Ground-state phase diagram of the 4-state Potts model on the kagome lattice

The infinite kagome lattice consists of the integer points (x, y) with x and y not both even, with metric R² = x² + xy + y². Each site has one of 4 colours s, and H = Σ J δ(sᵢ, sⱼ), counting each pair once, with couplings labelled by symmetry class.

class | R² | example | pairs per site
1 | 1 | (1,0) to (0,1) | 2
2 | 3 | (−1,0) to (0,1) | 2
3′ | 4 | (−1,0) to (1,0), no site at its midpoint | 1

Bound the ground-state energy per site, E₀, for all real J₁, J₂ and J₃′.

With spatial averages P = ⟨δ(sᵢ, sⱼ)⟩, the energy per site is E = 2J₁P₁ + 2J₂P₂ + J₃′P₃′. An inequality that holds in every state of a small cluster can be averaged over all the cluster's symmetry images. That makes it a linear constraint on these moments in any configuration, periodic or not. Below, a, b, c, … are the values on a cluster's sites, in order, and brackets give the classes of their pairs.

On the triangle a (1,0), b (−1,1), c (0,1) [ac, bc in class 1; ab in 2], weights 1, 1, −1 give ⟨Σ N²⟩ = 3 − 4P₁ + 2P₂ ≥ 1, or L₁ = 1 − 2P₁ + P₂ ≥ 0. Here N is the total weight of the sites of one colour, and 4 integers with a given sum have the least Σ N² when as equal as possible.
On the right triangle a (−1,0), b (1,0), c (0,1) [bc in 1; ac in 2; ab in 3′], weights 1, 1, −1 give ⟨Σ N²⟩ = 3 − 2P₁ − 2P₂ + 2P₃′ ≥ 1, or L₂ = 1 − P₁ − P₂ + P₃′ ≥ 0.
On the sites of L₂, weights −1, 1, 1 give ⟨Σ N²⟩ = 3 + 2P₁ − 2P₂ − 2P₃′ ≥ 1, or L₃ = 1 + P₁ − P₂ − P₃′ ≥ 0.
On a (0,−1), b (−1,0), c (1,0), d (−1,1), e (0,1) [ab, bd, ce, de in 1; ac, ad, be, cd in 2; ae, bc in 3′], weights 1, −1, 1, 1, −1 give ⟨Σ N²⟩ = 5 − 8P₁ + 8P₂ − 4P₃′ ≥ 1, or L₄ = 1 − 2P₁ + 2P₂ − P₃′ ≥ 0.
On the regular hexagon a (0,−1), b (1,−1), c (−1,0), d (1,0), e (−1,1), f (0,1) [ab, ac, bd, ce, df, ef in 1; ad, ae, bc, bf, cf, de in 2; af, be, cd in 3′], unit weights give ⟨Σ N²⟩ = 6 + 12P₁ + 12P₂ + 6P₃′ ≥ 4+4+1+1, or L₅ = −2 + 6P₁ + 6P₂ + 3P₃′ ≥ 0.

These, with the obvious P₁ ≥ 0, P₂ ≥ 0 and P₃′ ≥ 0, enclose a polytope with 8 vertices. As E is linear, its least value at a vertex bounds E₀ from below.

vertex | k with Lₖ = 0 | P₁ | P₂ | P₃′ | E
I | 1, 2, 3, 4 | 1 | 1 | 1 | 2J₁ + 2J₂ + J₃′
II | 3, 4 | 0 | 0 | 1 | J₃′
III | 5 | 0 | 0 | 2/3 | 2J₃′/3
IV | 1, 4 | 1/2 | 0 | 0 | J₁
V | 5 | 1/3 | 0 | 0 | 2J₁/3
VI | 2, 3 | 0 | 1 | 0 | 2J₂
VII | 1, 2 | 2/3 | 1/3 | 0 | (4J₁ + 2J₂)/3
VIII | 5 | 0 | 1/3 | 0 | 2J₂/3

Periodic structures realize these:
I: colour 1 everywhere.
II: colour 1 at (0,1); colour 2 at (1,0); otherwise colour 3, with periods (2,0), (0,2) (3-site cell).
III: colour 1 at (1,1); colour 2 at (1,3); colour 3 at (0,1), (0,3); otherwise colour 4, with periods (2,0), (−2,4) (6-site cell).
IV: colour 1 at (1,0), (0,1), (1,1); colour 2 at (1,2), (0,3), (1,3); otherwise colour 3, with periods (2,2), (−2,4) (9-site √3×√3 cell).
V: colour 1 at (3,0), (1,3); colour 2 at (0,1), (1,1); colour 3 at (2,1), (1,2); otherwise colour 4, with periods (2,2), (−2,4) (9-site √3×√3 cell).
VI: colour 1 where x − y ≡ 0 mod 3; colour 2 for 1; otherwise colour 3 (9-site √3×√3 cell).
VII: colour 1 at (1,0), (0,1), (1,1), (3,1), (3,2), (2,3); otherwise colour 2, with periods (4,0), (0,4) (12-site 2×2 cell).
VIII: colour 1 at (1,1), (3,1); colour 2 at (0,1), (1,3), (3,3); colour 3 at (3,0), (1,2), (2,3); otherwise colour 4, with periods (4,0), (0,4) (12-site 2×2 cell).

As all 8 are realized, the bound is always exact. A realized vertex is a ground state wherever no adjacent vertex (in brackets) is lower, for example:
II: J₁ + J₂ ≥ 0 (I), J₃′ ≤ 0 (III), J₁ ≥ J₃′ (IV), 2J₂ ≥ J₃′ (VI).
III: J₃′ ≥ 0 (II), J₁ ≥ J₃′ (V), J₂ ≥ J₃′ (VIII).
IV: J₁ + 2J₂ + J₃′ ≥ 0 (I), J₃′ ≥ J₁ (II), J₁ ≤ 0 (V), J₁ + 2J₂ ≥ 0 (VII).
V: J₃′ ≥ J₁ (III), J₁ ≥ 0 (IV), J₂ ≥ J₁ (VIII).
VI: 2J₁ + J₃′ ≥ 0 (I), J₃′ ≥ 2J₂ (II), J₁ ≥ J₂ (VII), J₂ ≤ 0 (VIII).
VII: 2J₁ + 4J₂ + 3J₃′ ≥ 0 (I), J₁ + 2J₂ ≤ 0 (IV), J₂ ≥ J₁ (VI).
VIII: J₃′ ≥ J₂ (III), J₁ ≥ J₂ (V), J₂ ≥ 0 (VI).

The last table starts from the box in which each moment has its own range, and admits the Lₖ by cluster size. It counts the region's vertices and those that a structure realizes. The searches whose results were kept took under 0.01 s, with candidate clusters and inequalities already listed.

inequalities | vertices | realized | relative volume
none | 8 | 3 | 2.66
up to 3 sites | 7 | 5 | 1.25
up to 5 sites | 6 | 5 | 1.03
up to 6 sites | 8 | 8 | 1.00